Density-matrix bounds for HNF as F–N–H bends, (7e, 6o)

The model geometry is Cs, with these bond lengths in Å: N–F 1.34; N–H 1.04. Angle: H–N–F 101°. From there the angle F–N–H is set to θ = 75°, 90°, 105°, 120°, 135°, 150°, 165° and 180°. At each point H is the Coulomb Hamiltonian of 7 electrons in the 6 natural orbitals of a ²A″ CASSCF/cc-pVDZ solution, with 5 inner orbitals (5 a′) kept full. This finite model is defined by its integrals in double precision, and its lower bounds say nothing about the continuum.

Orbitals at 105° (Cs labels; main atomic weights):
1 (a″): F 2pπ
2 (a′): σ(N–H); N 2p 55%, H 1s 36%
3 (a′): σ(N–F); F 2p 64%, N 2p 34%
4 (a″): N 2pπ
5 (a′): σ*(N–F); N 2p 48%, F 2p 28%
6 (a′): σ*(N–H); H 1s 55%, N 2p 32%

E(θ) is H's lowest doublet eigenvalue, in millihartree (mEh) from −154.356 hartree. The correlation energy will mean its depth below Φ, the high-spin determinant of these orbitals with most weight in that state. How do the lower bounds hold up along this path, and what do they prove about its shape?

Energy bounds are rounded outwards (lower ones down, upper ones up). The gaps and percentages that follow come from the printed numbers.

⟨H⟩ is linear in the one- and two-electron density matrices (the moments), so its minimum under conditions that every state obeys is a lower bound, here certified in interval arithmetic. The minimizing moments are called the optimum. With annihilators a, occupations n = a†a and their total N, ⟨B†B⟩ ≥ 0 for any linear combination B of monomials aa (D), a†a† (Q) or a†a (G). For aaa (T1) or a†aa (T2), the three-electron terms cancel in ⟨B†B + BB†⟩ ≥ 0. With S_z = S = 1/2, the sum rules are ⟨X(N↑ − 4)⟩ = ⟨X(N↓ − 3)⟩ = ⟨XS₊⟩ = 0 for X = 1 or a†a.

Full CI gives the trial state Ψ (²A″), which is numerically exact, so the gaps below are the lower bounds' own slack.
θ | natural occupations | weight of Φ | correlation energy | E ≤
75° | 1.99 1.97 1.95 1.01 0.05 0.03 | 0.96 | 74.0 | −35.298
90° | 1.99 1.97 1.96 1.01 0.04 0.03 | 0.96 | 72.2 | −65.740
105° | 1.99 1.97 1.96 1.01 0.04 0.02 | 0.96 | 71.1 | −70.610
120° | 1.99 1.97 1.96 1.01 0.05 0.02 | 0.96 | 71.5 | −56.220
135° | 1.99 1.97 1.95 1.01 0.05 0.02 | 0.96 | 73.1 | −27.530
150° | 1.99 1.97 1.95 1.01 0.06 0.02 | 0.95 | 75.0 | 10.200
165° | 1.99 1.97 1.95 1.01 0.06 0.02 | 0.95 | 74.5 | 48.553
180° | 1.99 1.98 1.95 1.01 0.05 0.02 | 0.96 | 68.5 | 69.784

Lower bounds, with each gap as a share of the correlation energy:
θ | DQ | DQG | DQG+T1 | DQG+T1+T2
75° | −216.7 (245%) | −38.23 (4.0%) | −36.204 (1.2%) | −35.382 (0.11%)
90° | −224.4 (220%) | −68.53 (3.9%) | −66.545 (1.1%) | −65.808 (0.094%)
105° | −215.6 (204%) | −73.32 (3.8%) | −71.360 (1.1%) | −70.665 (0.077%)
120° | −194.3 (193%) | −58.94 (3.8%) | −56.969 (1.0%) | −56.267 (0.066%)
135° | −163.1 (185%) | −30.37 (3.9%) | −28.326 (1.1%) | −27.574 (0.060%)
150° | −125.8 (181%) | 7.14 (4.1%) | 9.317 (1.2%) | 10.156 (0.059%)
165° | −88.3 (184%) | 45.28 (4.4%) | 47.578 (1.3%) | 48.509 (0.059%)
180° | −42.3 (164%) | 65.10 (6.8%) | 68.732 (1.5%) | 69.744 (0.058%)
mean seconds | 0.08 | 0.1 | 0.3 | 1.9

Next is the DQG optimum, uncertified. An eigenvalue is the least value of a condition's mean square over B with coefficients of norm 1 (– if above −10⁻⁵).
θ | DQG gap | largest difference from Ψ's occupations | T1 eigenvalue | T2 eigenvalue | gap closed by T1
75° | 2.932 | 0.0035 | −0.0031 | −0.0048 | 69%
90° | 2.79 | 0.0026 | −0.0030 | −0.0046 | 71%
105° | 2.71 | 0.0022 | −0.0027 | −0.0043 | 72%
120° | 2.72 | 0.0022 | −0.0027 | −0.0042 | 72%
135° | 2.84 | 0.0028 | −0.0028 | −0.0045 | 72%
150° | 3.06 | 0.0035 | −0.0029 | −0.0047 | 71%
165° | 3.273 | 0.0039 | −0.0027 | −0.0047 | 70%
180° | 4.684 | 0.0045 | −0.0046 | −0.0069 | 78%

At 105°, Ψ has the leading weights |222100⟩ 0.961, |220120⟩ 0.015, |202102⟩ 0.0088 (digits are occupations of that point's natural orbitals, in order). The DQG optimum violates T1, for example on orbitals 2 [σ(N–H)], 3 [σ(N–F)], 5 [σ*(N–F)] and 6 [σ*(N–H)]. Take B₁ = a₆↓a₆↑a₃↓, B₂ = a₆↑a₅↓a₂↓ and B₃ = a₆↑a₅↓a₃↓ (braces are anticommutators).
rounded mean of | Ψ | DQG
{B₁†, B₁} = n₃↓n₆↑n₆↓ + (1−n₃↓)(1−n₆↑)(1−n₆↓) = 1 − n₃↓ − n₆↑ − n₆↓ + n₃↓n₆↑ + n₃↓n₆↓ + n₆↑n₆↓ | 0.0280 | 0.0262
{B₂†, B₂} = n₂↓n₅↓n₆↑ + (1−n₂↓)(1−n₅↓)(1−n₆↑) | 0.0023 | 0.0019
{B₃†, B₃} = n₃↓n₅↓n₆↑ + (1−n₃↓)(1−n₅↓)(1−n₆↑) | 0.0018 | 0.0008
{B₁†, B₂} = −[n₆↑ + (1−n₆↑)]a†₃↓a†₆↓a₅↓a₂↓ = −a†₃↓a†₆↓a₅↓a₂↓ | 0.0053 | 0.0071
{B₁†, B₃} = −[n₃↓n₆↑ − (1−n₃↓)(1−n₆↑)]a†₆↓a₅↓ = (1 − n₃↓ − n₆↑)a†₆↓a₅↓ | −0.0048 | −0.0043
{B₂†, B₃} = [n₅↓n₆↑ − (1−n₅↓)(1−n₆↑)]a†₂↓a₃↓ = −(1 − n₅↓ − n₆↑)a†₂↓a₃↓ | −0.0002 | 0.0004
For B = B₁ − 2B₂ + 2B₃, the last column gives ⟨B†B + BB†⟩ = 0.0262 + 4×0.0019 + 4×0.0008 − 4×0.0071 − 4×0.0043 − 8×0.0004 = −0.0118, against 0.0056 in Ψ. Alone, this 3×3 block gives E ≥ −73.29, closing 1.1% of the gap.

That optimum also violates T2, for example on orbitals 2 [σ(N–H)], 3 [σ(N–F)], 5 [σ*(N–F)] and 6 [σ*(N–H)]. Take B₁ = a†₂↑a₆↑a₃↓ and B₂ = a†₂↑a₅↑a₂↓.
rounded mean of | Ψ | DQG
{B₁†, B₁} = (1−n₂↑)n₃↓n₆↑ + n₂↑(1−n₃↓)(1−n₆↑) = n₂↑ − n₂↑n₃↓ − n₂↑n₆↑ + n₃↓n₆↑ | 0.0295 | 0.0272
{B₂†, B₂} = (1−n₂↑)n₂↓n₅↑ + n₂↑(1−n₂↓)(1−n₅↑) | 0.0022 | 0.0001
{B₁†, B₂} = [(1−n₂↑) + n₂↑]a†₃↓a†₆↑a₅↑a₂↓ = a†₃↓a†₆↑a₅↑a₂↓ | −0.0027 | −0.0047
In the last column the cross term's size exceeds the Cauchy–Schwarz limit √(0.0272×0.0001) = 0.0016. For B = B₁ + 4B₂, ⟨B†B + BB†⟩ = 0.0272 + 16×0.0001 − 8×0.0047 = −0.0088, against 0.0431 in Ψ. Alone, this 2×2 block gains next to nothing.

At 180°, where the DQG gap is largest in mEh, Ψ has the leading weights |222100⟩ 0.958, |220120⟩ 0.017, |121210⟩ 0.0057. The DQG optimum violates T1, for example on orbitals 2 [σ(N–H)], 3 [σ(N–F)], 5 [σ*(N–F)] and 6 [σ*(N–H)]. Take B₁ = a₅↑a₃↑a₂↓ and B₂ = a₆↑a₃↑a₂↓.
rounded mean of | Ψ | DQG
{B₁†, B₁} = n₂↓n₃↑n₅↑ + (1−n₂↓)(1−n₃↑)(1−n₅↑) = 1 − n₂↓ − n₃↑ − n₅↑ + n₂↓n₃↑ + n₂↓n₅↑ + n₃↑n₅↑ | 0.0041 | 0.0053
{B₂†, B₂} = n₂↓n₃↑n₆↑ + (1−n₂↓)(1−n₃↑)(1−n₆↑) | 0.0012 | −0.0003
{B₁†, B₂} = [n₂↓n₃↑ − (1−n₂↓)(1−n₃↑)]a†₅↑a₆↑ = −(1 − n₂↓ − n₃↑)a†₅↑a₆↑ | 0.0008 | 0.0025
The last column's −0.0003 for B₂ is already impossible, and the cross term makes it worse. For B = B₁ − 2B₂, ⟨B†B + BB†⟩ = 0.0053 − 4×0.0003 − 4×0.0025 = −0.0059, against 0.0057 in Ψ. Alone, this 2×2 block gives E ≥ 65.16, closing 1.3% of the gap.

That optimum also violates T2, for example on orbitals 1 [F 2pπ], 3 [σ(N–F)], 4 [N 2pπ], 5 [σ*(N–F)] and 6 [σ*(N–H)]. Take B₁ = a†₁↓a₆↑a₃↑ and B₂ = a†₄↓a₆↑a₅↑.
rounded mean of | Ψ | DQG
{B₁†, B₁} = (1−n₁↓)n₃↑n₆↑ + n₁↓(1−n₃↑)(1−n₆↑) = n₁↓ − n₁↓n₃↑ − n₁↓n₆↑ + n₃↑n₆↑ | 0.0180 | 0.0192
{B₂†, B₂} = (1−n₄↓)n₅↑n₆↑ + n₄↓(1−n₅↑)(1−n₆↑) | 0.0028 | 0.0021
{B₁†, B₂} = [n₆↑ + (1−n₆↑)]a†₃↑a†₄↓a₅↑a₁↓ = a†₃↑a†₄↓a₅↑a₁↓ | 0.0066 | 0.0081
In the last column the cross term's size exceeds the Cauchy–Schwarz limit √(0.0192×0.0021) = 0.0063. For B = B₁ − 2B₂, ⟨B†B + BB†⟩ = 0.0192 + 4×0.0021 − 4×0.0081 = −0.0048, against 0.0028 in Ψ. Alone, this 2×2 block gives E ≥ 65.13, closing 0.6% of the gap.

One point's lower bound and another's upper bound enclose E(180°) − E(105°), which the trial energies put at 140.394.
conditions | at least | at most | width over that
DQG | 65.10 − (−70.610) = 135.71 | 69.784 − (−73.32) = 143.104 | 5.3%
DQG+T1 | 68.732 − (−70.610) = 139.342 | 69.784 − (−71.360) = 141.144 | 1.3%
DQG+T1+T2 | 69.744 − (−70.610) = 140.354 | 69.784 − (−70.665) = 140.449 | 0.068%
DQG proves that 105° is the lowest of these points in this orbital space, whereas DQ cannot rule out 75°, 90°, 120°, 135°, 150° or 165°.